Concavity in a coupling for the quantum Fredrickson–Andersen model on a star with four arms

The bonds ⟨ij⟩ are 1–2, 1–3, 1–4, 1–5. Each site is 0 or 1 (excited, at energy δ), and at least one is excited. A site flips with amplitude −g times its number of excited neighbours. Bound the lowest eigenvalue E(δ) over the whole range given, and at its midpoint the ground-state mean O of dH/dδ, which is the number of excited sites.
  (a) g = 1; 1 ≤ δ ≤ 7
  (b) g = 1 on site 1 and 3 elsewhere; 3 ≤ δ ≤ 9
  (c) g = 1; 1 ≤ δ ≤ 3

Bounds are rounded outwards (lower ones down, upper ones up). Percentages come from the rounded numbers as printed.

(a) No off-diagonal element is positive, so by Perron–Frobenius some ground state is nonnegative and has every symmetry. Up to the site permutations (2 3 4 5) and (2 3), the amplitudes (with their weights) are ψ₁ on 10000 (1), ψ₂ on 01000 (4), ψ₃ on 11000 (4), ψ₄ on 01100 (6), ψ₅ on 11100 (6), ψ₆ on 01110 (4), ψ₇ on 11110 (4), ψ₈ on 01111 (1), ψ₉ on 11111 (1). The weight w counts the configurations that share an amplitude. H is symmetric for the squared norm Σ wψ², and ⟨H⟩ = Σ wψ(Hψ)/Σ wψ². On the amplitudes, H acts as
  (Hψ)₁ = δψ₁ − 4ψ₃
  (Hψ)₂ = δψ₂ − ψ₃
  (Hψ)₃ = −ψ₁ − ψ₂ + 2δψ₃ − 3ψ₅
  (Hψ)₄ = 2δψ₄ − 2ψ₅
  (Hψ)₅ = −2ψ₃ − 2ψ₄ + 3δψ₅ − 2ψ₇
  (Hψ)₆ = 3δψ₆ − 3ψ₇
  (Hψ)₇ = −3ψ₅ − 3ψ₆ + 4δψ₇ − ψ₉
  (Hψ)₈ = 4δψ₈ − 4ψ₉
  (Hψ)₉ = −4ψ₇ − 4ψ₈ + 5δψ₉

For any positive ψ, the lowest level is a weighted average of the entry-by-entry ratios Hψ/ψ, as the overlap of ψ with that nonnegative ground state shows. So the least ratio is a lower bound (Barta). Barta's bound at the two ends:
  at δ = 1, ψ = (60, 15, 47, 19, 39, 20, 34, 21, 31) gives Hψ = (−128, −32, −98, −40, −83, −42, −72, −40, −65) and E ≥ −32/15 ≥ −2.14
  at δ = 7, ψ = (28, 7, 5, 1, 1, 1, 1, 1, 1) gives Hψ = (176, 44, 32, 12, 7, 18, 21, 24, 27) and E ≥ 44/7 ≥ 6.28
A minimum of linear functions is concave, so in between E lies above the chord through these bounds: E ≥ −3.543 + 1.403δ, with its left end kept and its slope rounded down.

The trial state (14, 4, 4, 0, 1, 0, 0, 0, 0) gives
  E ≤ [−224 − 64 − 336 − 48 + (196 + 64 + 128 + 18)δ]/(196 + 64 + 64 + 6) = (−672 + 406δ)/330,
so 2.069 ≤ E(4) ≤ 2.89. The midpoint's ground state is a trial state at both ends, so E(midpoint ± s) ≤ E(midpoint) ± sO. Thus (6.28 − 2.89)/3 ≤ O ≤ (2.89 + 2.14)/3, or 1.130 ≤ O ≤ 1.677. Numerically (uncertified) E(4) ≈ 2.858 and O ≈ 1.247, so the range is 44% of |O|.

(b) Now
  (Hψ)₁ = δψ₁ − 12ψ₃
  (Hψ)₂ = δψ₂ − ψ₃
  (Hψ)₃ = −3ψ₁ − ψ₂ + 2δψ₃ − 9ψ₅
  (Hψ)₄ = 2δψ₄ − 2ψ₅
  (Hψ)₅ = −6ψ₃ − 2ψ₄ + 3δψ₅ − 6ψ₇
  (Hψ)₆ = 3δψ₆ − 3ψ₇
  (Hψ)₇ = −9ψ₅ − 3ψ₆ + 4δψ₇ − 3ψ₉
  (Hψ)₈ = 4δψ₈ − 4ψ₉
  (Hψ)₉ = −12ψ₇ − 4ψ₈ + 5δψ₉

Barta's bound at the two ends:
  at δ = 3, ψ = (58, 5, 37, 5, 24, 4, 16, 3, 11) gives Hψ = (−270, −22, −173, −18, −112, −12, −69, −8, −39) and E ≥ −173/37 ≥ −4.68
  at δ = 9, ψ = (57, 5, 18, 1, 6, 1, 2, 1, 1) gives Hψ = (297, 27, 94, 6, 40, 21, 12, 32, 17) and E ≥ 99/19 ≥ 5.21
The chord gives E ≥ −9.624 + 1.648δ, with its left end kept and its slope rounded down.

The trial state (12, 1, 5, 0, 2, 0, 1, 0, 0) gives
  E ≤ [−720 − 20 − 1100 − 432 − 72 + (144 + 4 + 200 + 72 + 16)δ]/(144 + 4 + 100 + 24 + 4) = (−2344 + 436δ)/276,
so 0.264 ≤ E(6) ≤ 0.99. The ends then give (5.21 − 0.99)/3 ≤ O ≤ (0.99 + 4.68)/3, or 1.406 ≤ O ≤ 1.890. Numerically E(6) ≈ 0.916 and O ≈ 1.601, so the range is 30% of |O|.

(c) Now
  (Hψ)₁ = δψ₁ − 4ψ₃
  (Hψ)₂ = δψ₂ − ψ₃
  (Hψ)₃ = −ψ₁ − ψ₂ + 2δψ₃ − 3ψ₅
  (Hψ)₄ = 2δψ₄ − 2ψ₅
  (Hψ)₅ = −2ψ₃ − 2ψ₄ + 3δψ₅ − 2ψ₇
  (Hψ)₆ = 3δψ₆ − 3ψ₇
  (Hψ)₇ = −3ψ₅ − 3ψ₆ + 4δψ₇ − ψ₉
  (Hψ)₈ = 4δψ₈ − 4ψ₉
  (Hψ)₉ = −4ψ₇ − 4ψ₈ + 5δψ₉

Barta's bound at the two ends:
  at δ = 1, ψ = (60, 15, 47, 19, 39, 20, 34, 21, 31) gives Hψ = (−128, −32, −98, −40, −83, −42, −72, −40, −65) and E ≥ −32/15 ≥ −2.14
  at δ = 3, ψ = (51, 13, 19, 4, 7, 2, 3, 1, 2) gives Hψ = (77, 20, 29, 10, 11, 9, 7, 4, 14) and E ≥ 77/51 ≥ 1.50
The chord gives E ≥ −3.96 + 1.82δ.

The trial state (14, 4, 7, 2, 4, 1, 2, 0, 1) gives
  E ≤ [−392 − 112 − 840 − 96 − 528 − 24 − 128 − 8 + (196 + 64 + 392 + 48 + 288 + 12 + 64 + 5)δ]/(196 + 64 + 196 + 24 + 96 + 4 + 16 + 1) = (−2128 + 1069δ)/597,
so −0.320 ≤ E(2) ≤ 0.02. The ends then give (1.5 − 0.02) ≤ O ≤ (0.02 + 2.14), or 1.480 ≤ O ≤ 2.160. Numerically E(2) ≈ 0.000 and O ≈ 1.743, so the range is 39% of |O|.